A quantum dot of 22 unit cubes in four layers

Layer 1:
· · · ·
· A · ·
B C D ·
· · · ·

Layer 2:
· · · ·
· E F ·
· G H ·
I J · ·

Layer 3:
· K · ·
· L M N
· O P Q
· R · ·

Layer 4:
· · · ·
· · · S
T U V ·
· · · ·

Layers are stacked along z, with x to the right and y up the page. Bound the lowest eigenvalue λ of the continuum −∇² in the union of A to V, with ψ = 0 on its surface. Where is the coarse lower bound's slack?

Bounds are rounded outwards (lower ones down, upper ones up). Gaps come from the printed bounds.

Enlarging the dot lowers λ, so the enclosing 4×4×4 box gives λ ≥ π²(1/16 + 1/16 + 1/16) ≥ 1.850. The ball of the same volume 22, with a radius just under 1.7383, lies lower too (Faber–Krahn), so λ ≥ π²/1.7383² ≥ 3.266. Along a wall-to-wall chord of length ℓ, the kinetic energy is at least π²/ℓ² per unit probability. Summed over the axis-parallel chords through a point, 1/ℓ² is 1/16 + 1/16 + 1/9 = 17/72 in O; 1/16 + 1/9 + 1/9 = 41/144 in L; 1/16 + 1/9 + 1/4 = 61/144 in C, G and P; 1/9 + 1/9 + 1/4 = 17/36 in E; 1/16 + 1/4 + 1/4 = 9/16 in H; 1/9 + 1/4 + 1/4 = 11/18 in J, M and N; and no less in A, B, D, F, I, K, Q, R, S, T, U and V. So λ ≥ 17π²/72 ≥ 2.330.

A plane section, which costs at least its own lowest level (certified separately), can replace two of the chords. Each cube then pays for its section and for the chord normal to it.

normal | sections and their lower bounds | a cheapest cube | λ ≥
x | ACEGJKLORU 2.53; DFHMPV 4.48; NQS 9.58; B, I, T 19.73 | C: 2.53 + π²/9 | 3.62
y | BCDGHOPQTUV 2.82; AEFLMNS 4.46; IJR 9.58; K 19.73 | O: 2.82 + π²/16 | 3.43
z | KLMNOPQR 3.39; EFGHIJ 4.66; ABCD 8.10; TUV 10.96; S 19.73 | O: 3.39 + π²/16 | 4.00

The inscribed 2×2×2 box EFGHLMOP gives λ ≤ 3π²/4 ≤ 7.403. A better trial state mixes the normalized ground states of four boxes, each extended by zero: u₁ on EFGHLMOP (2×2×2, level 7.403), u₂ on CDGHOPUV (2×1×4, level 12.96), u₃ on EGJLOR (1×3×2, level 13.44) and u₄ on LMNOPQ (3×2×1, level 13.44). Where they overlap, (∫uᵢuⱼ, ∫∇uᵢ·∇uⱼ) is (0.509, 2.83) for u₁u₂; (0.486, 2.94) for u₁u₃ and u₁u₄; (0.364, 1.53) for u₂u₃; (0.281, 1.18) for u₂u₄; (0.174, 0.812) for u₃u₄. These are rounded to the safe side, and ψ = 10u₁ + 2u₂ + u₃ + u₄ has ∫ψ² ≥ 148.728 and ∫|∇ψ|² ≤ 1062.284, so λ ≤ 7.143.

Hersch's method gives each shared face its own number p, and adds p∫ψ² over that face to the energy on one side and −p∫ψ² on the other, which changes nothing in total. Each cube then separates into intervals with these Robin coefficients at their ends (∞ at walls), and λ is at least the lowest cube's level. The table gives each interval's two coefficients and its ground state, with rounded constants and coordinates measured within the cube, and adds up the exact levels, each rounded down.

cube | x ends: ground state | y | z | level ≥
A | (∞, ∞): sin(πx) | (−1.2, ∞): sinh(0.790(1−y)) | (∞, −1.9): sinh(1.80z) | 9.86 − 0.63 − 3.24 = 5.99
B | (∞, −3.7): sinh(3.70x) | (∞, ∞): sin(πy) | (∞, ∞): sin(πz) | −13.66 + 9.86 + 9.86 = 6.06
C | (3.7, 0.9): sin(1.65x + 0.42) | (∞, 1.2): sin(2.09y) | (∞, −1.4): sinh(1.14z) | 2.72 + 4.37 − 1.31 = 5.78
D | (−0.9, ∞): sin(0.542(1−x)) | (∞, ∞): sin(πy) | (∞, −2.1): sinh(2.03z) | 0.29 + 9.86 − 4.12 = 6.03
E | (∞, 0.2): sin(1.69x) | (−0.2, ∞): sin(1.43(1−y)) | (1.9, −0.1): sin(0.990z + 0.48) | 2.85 + 2.05 + 0.97 = 5.87
F | (−0.2, ∞): sin(1.43(1−x)) | (−0.4, ∞): sin(1.26(1−y)) | (∞, −0.2): sin(1.43z) | 2.05 + 1.59 + 2.05 = 5.69
G | (∞, 0.4): sin(1.79x) | (2.1, 0.2): sin(1.21y + 0.52) | (1.4, 0.1): cos(1.03z − 0.94) | 3.20 + 1.46 + 1.06 = 5.72
H | (−0.4, ∞): sin(1.26(1−x)) | (∞, 0.4): sin(1.79y) | (2.1, −0.1): sin(1.02z + 0.45) | 1.59 + 3.20 + 1.04 = 5.83
I | (∞, −3.7): sinh(3.70x) | (∞, ∞): sin(πy) | (∞, ∞): sin(πz) | −13.66 + 9.86 + 9.86 = 6.06
J | (3.7, ∞): sin(2.54(1−x)) | (∞, −2.1): sinh(2.03y) | (∞, 0.5): sin(1.84z) | 6.45 − 4.12 + 3.37 = 5.70
K | (∞, ∞): sin(πx) | (−3.7, ∞): sinh(3.70(1−y)) | (∞, ∞): sin(πz) | 9.86 − 13.66 + 9.86 = 6.06
L | (∞, −0.1): sin(1.50x) | (−0.4, 3.7): sin(0.916(1−y) + 0.24) | (0.1, ∞): sin(1.63(1−z)) | 2.26 + 0.83 + 2.66 = 5.75
M | (0.1, 1.9): sin(1.12(1−x) + 0.53) | (−0.4, ∞): sin(1.26(1−y)) | (0.2, ∞): sin(1.69(1−z)) | 1.26 + 1.59 + 2.85 = 5.70
N | (−1.9, ∞): sinh(1.80(1−x)) | (0.2, ∞): sin(1.69(1−y)) | (∞, 3.7): sin(2.54z) | −3.24 + 2.85 + 6.45 = 6.06
O | (∞, 0.2): sin(1.69x) | (2.3, 0.4): sin(1.34y + 0.53) | (−0.1, 2.3): sin(1.05(1−z) + 0.43) | 2.85 + 1.78 + 1.09 = 5.72
P | (−0.2, 2.5): sin(0.994(1−x) + 0.38) | (∞, 0.4): sin(1.79y) | (0.1, 2.7): sin(1.23(1−z) + 0.43) | 0.98 + 3.20 + 1.50 = 5.68
Q | (−2.5, ∞): sinh(2.46(1−x)) | (∞, −0.2): sin(1.43y) | (∞, ∞): sin(πz) | −6.08 + 2.05 + 9.86 = 5.83
R | (∞, ∞): sin(πx) | (∞, −2.3): sinh(2.25y) | (−0.5, ∞): sin(1.17(1−z)) | 9.86 − 5.06 + 1.35 = 6.15
S | (∞, ∞): sin(πx) | (∞, ∞): sin(πy) | (−3.7, ∞): sinh(3.70(1−z)) | 9.86 + 9.86 − 13.66 = 6.06
T | (∞, −3.7): sinh(3.70x) | (∞, ∞): sin(πy) | (∞, ∞): sin(πz) | −13.66 + 9.86 + 9.86 = 6.06
U | (3.7, −0.3): sin(1.02x + 0.27) | (∞, ∞): sin(πy) | (−2.3, ∞): sinh(2.25(1−z)) | 1.03 + 9.86 − 5.06 = 5.83
V | (0.3, ∞): sin(1.74(1−x)) | (∞, ∞): sin(πy) | (−2.7, ∞): sinh(2.67(1−z)) | 3.03 + 9.86 − 7.16 = 5.73

Hence λ ≥ 5.68, set by P, which beats the planes' 4.00. Subdividing tightens this. Each row below uses the optimal p on its grid for the lower bound, and Rayleigh–Ritz with piecewise triquadratic functions for the upper one. Graded parts grow as 1:3:5 from both ends.

parts per side | numbers p | functions | lower | upper | gap/upper | time
1 | 31 | 65 | 5.77 | 6.46 | 11% | 9 ms
2 equal | 388 | 907 | 5.96 | 6.34 | 6.0% | 50 ms
4 equal | 3664 | 9143 | 6.11 | 6.30 | 3.0% | 1.0 s
4 graded | 3664 | 9143 | 6.16 | 6.29 | 2.1% | 1.2 s
6 graded | 12996 | 33155 | 6.216 | 6.279 | 1.0% | 15 s

With undivided cubes, the best p makes all 22 levels equal, and their Lagrange multipliers act as probabilities. On the best trial state the 22 inequalities have a total slack of 6.279 − 5.77 ≈ 0.51. The shares, uncertified, are:

cube | multiplier | trial probability | slack
G | 16.2% | 16.1% | 16.3%
P | 14.1% | 13.8% | 15.3%
O | 12.8% | 13.7% | 16.8%
H | 12.0% | 12.4% | 8.7%
E | 9.7% | 10.7% | 7.3%
M | 10.5% | 10.3% | 8.7%
F | 8.7% | 9.1% | 3.5%
L | 7.4% | 9.1% | 5.6%
C | 2.0% | 1.3% | 3.6%
J | 1.2% | 0.5% | 3.6%
D | 0.7% | 0.5% | 1.4%
A | 0.8% | 0.5% | 1.5%
R | 0.8% | 0.4% | 1.5%
U | 0.7% | 0.4% | 1.0%
V | 0.7% | 0.4% | 1.1%
Q | 0.6% | 0.4% | 0.8%
N | 0.8% | 0.3% | 2.1%
K | 0.1% | 0.1% | 0.7%
the other four together | 0.2% | <0.1% | 0.5%